Proving Temple's hypothesis for ¹A₁g, ³Eu and ¹Eu in H₅³⁺ (centred square, R = 2 bohr)

Two electrons move in the continuum around fixed nuclei: H(2), H(3), H(4) and H(5) go round a square, at a distance R from H(1) at its centre, where R = 2. In atomic units Ĥ = h₁ + h₂ + 1/r₁₂, with h = −∇²/2 − 1/r_H(1) − 1/r_H(2) − 1/r_H(3) − 1/r_H(4) − 1/r_H(5). Energies omit the nuclear repulsion, 4·1/2 + 4·1/2.828 + 2·1/4 ≈ 3.914. The point group is D4h, with H(1) at (0, 0, 0) and H(2) at (2.00, 0, 0) and the others placed by symmetry. In each of the sectors ¹A₁g (totally symmetric), ³Eu (transforming like x) and ¹Eu, the levels are E₀ ≤ E₁ ≤ …, with each multiplet counted once. How much repulsion must a bound on E₁ keep for Temple's inequality to bound E₀?

Bounds are rounded outwards (lower ones and ρ down, upper ones up). Gaps and widths come from the printed numbers, and the gaps are rounded up.

For a normalized ψ of K symmetrized correlated Gaussians, λ = ⟨Ĥ⟩ is an upper bound and r = (Ĥ − λ)ψ is the residual. If λ < ρ ≤ E₁, then (Ĥ − E₀)(Ĥ − ρ) ≥ 0, which gives Temple's E₀ ≥ λ − ‖r‖²/(ρ − λ). Even with half its kinetic energy, h is certified to stay above −3.2. So with T the electrons' kinetic energy and any s > 0, Ĥ + c ≥ (T + s)/2 for c = 6.4 + s/2. Dividing the product by Ĥ + c discounts the residual's short wavelengths, and gives the weighted bound E₀ ≥ λ − μ(ρ + c)/(ρ − λ) for a certified μ ≥ 2⟨r|(T + s)⁻¹|r⟩. Both norms are rounded up far enough to cover the rounding of λ.

The states of h below −0.58 are counted by the eigenvalues above 1 of its Birman–Schwinger kernel. Expanding that in 1425 Sturmians, with a bound on the rest, shows that eigenvalue number 29 is at most 0.978, so there are only 28: 5×a₁g + 5×eu + 2×b₁g + 3×a₂u + 2×b₂g + 2×eg + b₂u + b₁u. Gaussian orbitals |i⟩ approximate those, and 2×eu + b₂g + a₁g + eg more allow for correlation. Bounds on their residuals prove h ≥ Σ eᵢ|i⟩⟨i| − 0.58(1 − P), where P projects on all 36. These are the main ones used below, with their radius about the centre of charge, their mean inverse distance from each kind of centre (which shows where they sit) and their e:

orbital | √⟨r²⟩ | ⟨1/r_H(1)⟩ | ⟨1/r_H(2)⟩ | e
1a₁g | 1.45 | 1.08 | 0.52 | −2.4916
1eu | 2.15 | 0.55 | 0.55 | −1.9150
1b₁g | 2.44 | 0.46 | 0.58 | −1.5925
2a₁g | 2.46 | 0.79 | 0.48 | −1.5198
3a₁g | 3.2 | 0.38 | 0.33 | −1.0685
2eu | 4.0 | 0.35 | 0.31 | −0.9693
3eu | 3.3 | 0.36 | 0.38 | −0.8990
4a₁g | 4.6 | 0.37 | 0.27 | −0.8356
4eu | 4.2 | 0.28 | 0.27 | −0.7213

Without repulsion a configuration has its bare energy, the sum of its e. A state with an electron outside P is only known to lie above −2.4916 − 0.58 = −3.0716, a ceiling on every bound from these orbitals. Bazley's projection restores part of the repulsion: by Cauchy–Schwarz, 1/r₁₂ is at least the operator that is (Q r₁₂ Q)⁻¹ on a set Q of configurations and 0 elsewhere, so that replacement lowers every level. A bound is set either by an eigenvalue of the matrix inside Q or by something left outside. Q starts from the lowest two configurations. Each later step adds the lowest one outside if that holds the bound down, and otherwise the one that gains most at that step. The first few give a certificate: with their bare energies D on a diagonal and a rounded matrix M ≥ Q r₁₂ Q, completing squares in D + M⁻¹ − x leaves as many negative ones as there are eigenvalues below x. That is done with the exact M⁻¹ and shown rounded, without terms under 0.0005, and rounding M and x can leave it a little below the table's row for the same configurations. The conclusions use each table's last row, and not these short certificates. Each table also shows how far below λ the two bounds on E₀ fall with that ρ, rounded up.

¹A₁g has 6·7/2 (a₁g⊗a₁g) + 7·8/2 (eu⊗eu) + 2·3/2 (b₁g⊗b₁g) + 3·4/2 (a₂u⊗a₂u) + 3·4/2 (b₂g⊗b₂g) + 3·4/2 (eg⊗eg) + 1·2/2 (b₂u⊗b₂u) + 1·2/2 (b₁u⊗b₁u) = 72 configurations. With K = 128 (110 s), λ = −4.3718132, ‖r‖² = 0.0151, s = 1, c = 6.9 and μ = 4.02×10⁻⁶.

added to Q | its bare energy | ρ set by | ρ | ρ − λ | Temple gap | weighted gap
nothing |  | 1a₁g 2a₁g | −4.012 | 0.3598132 | 0.0420 | 0.0000323
(1a₁g)² | −2.4916 − 2.4916 = −4.9832 | 1a₁g 2a₁g | −4.012 | 0.3598132 | 0.0420 | 0.0000323
1a₁g 2a₁g | −2.4916 − 1.5198 = −4.0114 | (1eu)² | −3.830 | 0.5418132 | 0.0279 | 0.0000228
(1eu)² | −1.9150 − 1.9150 = −3.8300 | Q's matrix | −3.580 | 0.7918132 | 0.0191 | 0.0000169
(2a₁g)² | −1.5198 − 1.5198 = −3.0396 | Q's matrix | −3.568 | 0.8038132 | 0.0188 | 0.0000167
1a₁g 4a₁g | −2.4916 − 0.8356 = −3.3272 | 1a₁g 3a₁g | −3.561 | 0.8108132 | 0.0187 | 0.0000166
1a₁g 3a₁g | −2.4916 − 1.0685 = −3.5601 | Q's matrix | −3.559 | 0.8128132 | 0.0186 | 0.0000166
all 72 |  | Q's matrix | −3.530 | 0.8418132 | 0.0180 | 0.0000161

Dropping the repulsion already gives ρ > λ. For the first three, with x = −3.58:

rows of M | rows of M⁻¹, to four decimals | diagonal of D + M⁻¹ − x
1.871  −0.597  0.465 | 0.5915  0.1219  −0.0728 | −0.8117
−0.597  2.510  −0.648 | 0.1219  0.4499  0.0872 | 0.0185
0.465  −0.648  2.693 | −0.0728  0.0872  0.4049 | 0.1549

The quadratic form is about −0.812(v₁ − 0.150v₂ + 0.090v₃)² + 0.161(v₃ + 0.473v₂)² + 0.0008v₂². Outside Q nothing is below 1a₁g 3a₁g at −3.5601, so E₁ ≥ −3.58.

³Eu has 6·7 (a₁g⊗eu) + 7·2 (eu⊗b₁g) + 7·3 (eu⊗b₂g) + 3·3 (a₂u⊗eg) + 3·1 (eg⊗b₂u) + 3·1 (eg⊗b₁u) = 92 configurations. With K = 128 (51 s), λ = −4.0078146, ‖r‖² = 0.0306, s = 1, c = 6.9 and μ = 1.64×10⁻⁵.

added to Q | its bare energy | ρ set by | ρ | ρ − λ | Temple gap | weighted gap
nothing |  | 1eu 1b₁g | −3.508 | 0.4998146 | 0.0613 | 0.0001113
1a₁g 1eu | −2.4916 − 1.9150 = −4.4066 | 1eu 1b₁g | −3.508 | 0.4998146 | 0.0613 | 0.0001113
1eu 1b₁g | −1.9150 − 1.5925 = −3.5075 | 1a₁g 2eu | −3.461 | 0.5468146 | 0.0560 | 0.0001032
1a₁g 2eu | −2.4916 − 0.9693 = −3.4609 | 1eu 2a₁g | −3.435 | 0.5728146 | 0.0535 | 0.0000993
1eu 2a₁g | −1.9150 − 1.5198 = −3.4348 | 1a₁g 3eu | −3.391 | 0.6168146 | 0.0497 | 0.0000933
1a₁g 3eu | −2.4916 − 0.8990 = −3.3906 | Q's matrix | −3.220 | 0.7878146 | 0.0389 | 0.0000767
1b₁g 2eu | −1.5925 − 0.9693 = −2.5618 | Q's matrix | −3.216 | 0.7918146 | 0.0387 | 0.0000764
all 92 |  | Q's matrix | −3.204 | 0.8038146 | 0.0381 | 0.0000755

Dropping the repulsion already gives ρ > λ. For the first three, with x = −3.216:

rows of M | rows of M⁻¹, to four decimals | diagonal of D + M⁻¹ − x
2.74  −0.33  −0.42 | 0.3751  0.0346  0.0390 | −0.8155
−0.33  3.48  0.09 | 0.0346  0.2907  −0.0029 | −0.0008
−0.42  0.09  3.96 | 0.0390  −0.0029  0.2567 | 0.0118

The quadratic form is about −0.815(v₁ − 0.042v₂ − 0.048v₃)² + 0.0137(v₃ − 0.094v₂)² + 0.0006v₂². Outside Q nothing is below 1eu 2a₁g at −3.4348, so E₁ ≥ −3.4348.

¹Eu has 6·7 (a₁g⊗eu) + 7·2 (eu⊗b₁g) + 7·3 (eu⊗b₂g) + 3·3 (a₂u⊗eg) + 3·1 (eg⊗b₂u) + 3·1 (eg⊗b₁u) = 92 configurations. With K = 128 (54 s), λ = −3.861826, ‖r‖² = 0.0292, s = 1, c = 6.9 and μ = 2.59×10⁻⁵.

added to Q | its bare energy | ρ set by | ρ | ρ − λ | Temple gap | weighted gap
nothing |  | 1eu 1b₁g | −3.508 | 0.353826 | 0.0826 | 0.000249
1a₁g 1eu | −2.4916 − 1.9150 = −4.4066 | 1eu 1b₁g | −3.508 | 0.353826 | 0.0826 | 0.000249
1eu 1b₁g | −1.9150 − 1.5925 = −3.5075 | 1a₁g 2eu | −3.461 | 0.400826 | 0.0729 | 0.000223
1a₁g 2eu | −2.4916 − 0.9693 = −3.4609 | 1eu 2a₁g | −3.435 | 0.426826 | 0.0685 | 0.000211
1eu 2a₁g | −1.9150 − 1.5198 = −3.4348 | 1a₁g 3eu | −3.391 | 0.470826 | 0.0621 | 0.000194
1a₁g 3eu | −2.4916 − 0.8990 = −3.3906 | 1a₁g 4eu | −3.213 | 0.648826 | 0.0451 | 0.000148
1a₁g 4eu | −2.4916 − 0.7213 = −3.2129 | Q's matrix | −3.200 | 0.661826 | 0.0442 | 0.000145
all 92 |  | Q's matrix | −3.185 | 0.676826 | 0.0432 | 0.000143

Dropping the repulsion already gives ρ > λ. For the first three, with x = −3.192:

rows of M | rows of M⁻¹, to four decimals | diagonal of D + M⁻¹ − x
2.09  −0.45  −0.53 | 0.5148  0.0896  0.0673 | −0.6998
−0.45  2.51  0.10 | 0.0896  0.4144  0.0015 | 0.0989
−0.53  0.10  3.92 | 0.0673  0.0015  0.2642 | −0.0047

The quadratic form is about −0.700(v₁ − 0.128v₂ − 0.096v₃)² + 0.110(v₂ + 0.092v₃)² + 0.0008v₃². Outside Q nothing is below 1eu 2a₁g at −3.4348, so E₁ ≥ −3.4348.

Below, E₀ is enclosed by λ and the smallest gap. Separate Ritz calculations bound E₁ from above. The width of E₀'s enclosure is given relative to the ionization energy (the ion's ground energy, from a separate trial function, less this level's upper bound: −2.491 + 4.371 = 1.880 for ¹A₁g, −2.491 + 4.007 = 1.516 for ³Eu, −2.491 + 3.861 = 1.370 for ¹Eu).

sector | leading configurations of E₀ → E₁ (uncertified) | E₀ | width | E₁ | E₁ − E₀
¹A₁g | (1a₁g)² (93%) → 1a₁g 2a₁g (65%) | [−4.3718293, −4.3718132] | 0.00086% | [−3.53, −3.479] | [0.841, 0.893]
³Eu | 1a₁g 1eu (98%) → 1eu 1b₁g (83%) | [−4.0078901, −4.0078146] | 0.0050% | [−3.204, −3.196] | [0.803, 0.812]
¹Eu | 1a₁g 1eu (94%) → 1a₁g 2eu (67%) | [−3.861969, −3.861826] | 0.010% | [−3.185, −3.177] | [0.676, 0.685]

The second Ritz value of ψ's Gaussians, −3.189 in ³Eu and −3.161 in ¹Eu, is above E₁ and would be a false ρ. The lowest triplet is ³Eu, as the same methods give ³B₁g ≥ −3.6940, ³A₁g ≥ −3.6217, ³A₂u ≥ −3.5784 and at least −3.4598 in every other sector.